Weighted clusters for the spin-1/2 XXZ model on the simple cubic lattice, Δ = 1.5

Spins 1/2 sit on the infinite simple cubic lattice. Its 3D cell has one site (A), and A(1,0,0) is A shifted by (1,0,0) cells. Each cell's three bonds are equivalent, with J = 1: A–A(1,0,0), A–A(0,1,0), A–A(0,0,1).
H = Σ J (SˣᵢSˣⱼ + SʸᵢSʸⱼ + Δ SᶻᵢSᶻⱼ) counts each bond once, with Δ = 1.5 and ħ = 1. Bound the ground-state energy per site, e.

Bounds are rounded outwards (lower ones down, upper ones up), and a tiny safety margin can shift even round values. Gaps and percentages come from the printed numbers.

Let t be the mean of ⟨SˣSˣ + SʸSʸ⟩ over the bonds and z that of ⟨SᶻSᶻ⟩ over the bonds. Then e = 3t + 4.5 z. One bond splits by its total Sᶻ, with levels −0.875, 0.125, 0.375. Term by term, e ≥ −3 × 0.875 = −2.6250.

Any state bounds e from above. These repeat a unit along the given cell vectors, perhaps with commuting or disjoint gates on top, so that interval arithmetic can evaluate them on the infinite lattice.
optimized unit | repeated by | e ≤
two unentangled spins | (1,1,0) (1,0,1) (0,1,1) | −1.125 + 10⁻⁶
two spins with 6 commuting gates exp(−iθSᶻSᶻ), one a bond, in local axes | (1,1,0) (1,0,1) (0,1,1) | −1.2200
one 16-site cluster | (2,−2,0) (1,1,2) (1,1,−2) | −1.1833
one 16-site cluster joined by four 4-site gates | (2,−2,0) (1,1,2) (1,1,−2) | −1.2078

For Anderson's cluster bound, spread one cell's total couplings, 3 for t and 4.5 for z, over the matching terms in a cluster, to make an operator W. Averaged over its symmetry copies, ⟨W⟩ = e in the ground state, so e ≥ λ for its lowest eigenvalue λ. The weights can be tuned, and other terms added with weights that cancel over equivalent places, since neither changes that average. These are six of 35 clusters tried with tuned weights, each the best trade-off of bound and simplicity in its size range, except III, picked as a weaker contrast:
I, A with four of its six neighbours: A, A(0,1,0), A(0,−1,0), A(0,0,1), A(0,0,−1)
II, A with its six neighbours: A, A(1,0,0), A(−1,0,0), A(0,1,0), A(0,−1,0), A(0,0,1), A(0,0,−1)
III, a hexagon with two of its 20 neighbours: A, A(1,0,0), A(1,1,0), A(1,1,1), A(0,1,1), A(0,0,1), A(0,1,0), A(1,0,1)
IV, A with its six neighbours and two further sites: A, A(−1,0,0), A(1,0,0), A(−2,0,0), A(2,0,0), A(0,1,0), A(0,−1,0), A(0,0,1), A(0,0,−1)
V, a bond with its ten neighbours: A, A(1,0,0), A(−1,0,0), A(2,0,0), A(0,1,0), A(0,−1,0), A(0,0,1), A(0,0,−1), A(1,1,0), A(1,−1,0), A(1,0,1), A(1,0,−1)
VI, a bond with its ten neighbours and two further sites: A, A(1,0,0), A(−1,0,0), A(2,0,0), A(−2,0,0), A(3,0,0), A(0,1,0), A(0,−1,0), A(0,0,1), A(0,0,−1), A(1,1,0), A(1,−1,0), A(1,0,1), A(1,0,−1)

The table has certified lower bounds on e, with the number of free weights in brackets. The gap is from a row's best bound to the best trial state's energy, relative to that energy's magnitude, 1.2200.
cluster | sites | bonds | equal weights | tuned weights | added pair terms | added four-site terms | gap | seconds
I | 5 | 4 | −1.4102 | none free | none free | none free | 16% | <0.1
II | 7 | 6 | −1.3073 | none free | none free | none free | 7.2% | 0.2
III | 8 | 12 | −1.4371 | none free | none free | none free | 18% | 0.3
IV | 9 | 8 | −1.4608 | −1.2938 (4) | −1.2551 (10) | −1.2540 (42) | 2.8% | 1
V | 12 | 15 | −1.3866 | −1.2505 (6) | −1.2484 (14) | not run | 2.3% | 3
VI | 14 | 17 | −1.4561 | −1.2489 (8) | −1.2417 (22) | not run | 1.8% | 14
On VI, tuned weights close 88% of the gap from −1.4561 and added pair terms 3.0%. The 7 sites of II beat the 8 of III by 0.1298.

Number the sites of V from 1 to 12. Each row's terms share its weight evenly.
for | terms | equal weight | mean in a ground state of that W | tuned weight
t | 1–2 | 0.2 | −0.109 | 0.3
t | 1–3, 2–4 | 0.4 | −0.186 | 0.6
t | 1–5, 1–6, 1–7, 1–8, 2–9, 2–10, 2–11, 2–12 | 1.6 | −0.118 | 1.85
t | 5–9, 6–10, 7–11, 8–12 | 0.8 | −0.329 | 0.25
z | 1–2 | 0.3 | −0.169 | 1.67
z | 1–3, 2–4 | 0.6 | −0.207 | 0.29
z | 1–5, 1–6, 1–7, 1–8, 2–9, 2–10, 2–11, 2–12 | 2.4 | −0.160 | 3.62
z | 5–9, 6–10, 7–11, 8–12 | 1.2 | −0.233 | −1.08
Equal weights let t be −0.329 on 5–9 but −0.109 on the equivalent 1–2. Tuning gives these two terms the weights 0.063 and 0.30, and both means become −0.105 in a mixture of the tuned W's lowest states. For total Sᶻ = 0, 1, 2, 3, 4, W's lowest levels are −1.2505, −1.2349, −1.2371, −1.2492, −1.2469, and no other sector goes below the least of them. With these rounded weights, interval Cholesky factorization proves W ≥ −1.2505, so e ≥ −1.2505.

That optimum still tells apart operators that the lattice makes equivalent. Added terms equalize the set below, the best of up to four tried, using two of the eight further free weights.
added terms | mean beforehand | weight
Sᶻ₁Sᶻ₉, Sᶻ₁Sᶻ₁₀, Sᶻ₁Sᶻ₁₁, Sᶻ₁Sᶻ₁₂, Sᶻ₂Sᶻ₅, Sᶻ₂Sᶻ₆, Sᶻ₂Sᶻ₇, Sᶻ₂Sᶻ₈ | 0.199 | −1.09
Sᶻ₃Sᶻ₅, Sᶻ₃Sᶻ₆, Sᶻ₃Sᶻ₇, Sᶻ₃Sᶻ₈, Sᶻ₄Sᶻ₉, Sᶻ₄Sᶻ₁₀, Sᶻ₄Sᶻ₁₁, Sᶻ₄Sᶻ₁₂ | 0.203 | 0.78
Sᶻ₆Sᶻ₇, Sᶻ₆Sᶻ₈, Sᶻ₅Sᶻ₇, Sᶻ₅Sᶻ₈, Sᶻ₁₀Sᶻ₁₁, Sᶻ₁₀Sᶻ₁₂, Sᶻ₉Sᶻ₁₁, Sᶻ₉Sᶻ₁₂ | 0.201 | 0.31
The eight earlier weights are now 0.43, 0.43, 2, 0.14, 1.09, 1.09, 2.98, −0.66. With this rounding, W ≥ −1.2489, so e ≥ −1.2489, a gain of 0.0016. The table's −1.2484 comes from a separate certificate, with all 14 free weights tuned to seven decimals.

The best lower bound is the table's entry for VI with added pair terms, whose certificate isn't printed. So −1.2417 ≤ e ≤ −1.2200, which is 0.0950 to 0.1167 below the unentangled state's −1.125. Quantum Monte Carlo on 1000 sites at temperature 1/40 gives an uncertified −1.2253 ± 0.0002, 76% of the way from the lower bound to the upper.
uncertified mean | optimum of cluster VI | best trial state | difference × coefficient in e
t | −0.0940 | −0.0604 | 0.1008
z | −0.2133 | −0.2309 | −0.0792
The last column adds up to 0.0216, which differs from cluster VI's gap of 0.0217 owing to rounding.

Retuning cluster V, without added terms, at other values of Δ gives these bounds, beside its uncertified means:
Δ | e ≥ | t | z
0 | −0.8315 | −0.28 | −0.03
0.5 | −0.8916 | −0.27 | −0.05
1 | −1.0001 | −0.22 | −0.11
2 | −1.5846 | −0.06 | −0.23
2.5 | −1.9397 | −0.05 | −0.24
3.5 | −2.6696 | −0.03 | −0.25
Used as a trial state at another Δ, the original ground state has energy e + (3z)(Δ − 1.5), which can't be below that row's bound. Since e ≤ −1.2200, Δ = 2.5 gives z ≥ (−1.9397 + 1.2200)/3 ≥ −0.240 and Δ = 1 gives z ≤ (−1.0001 + 1.2200)/(−1.5) ≤ −0.146.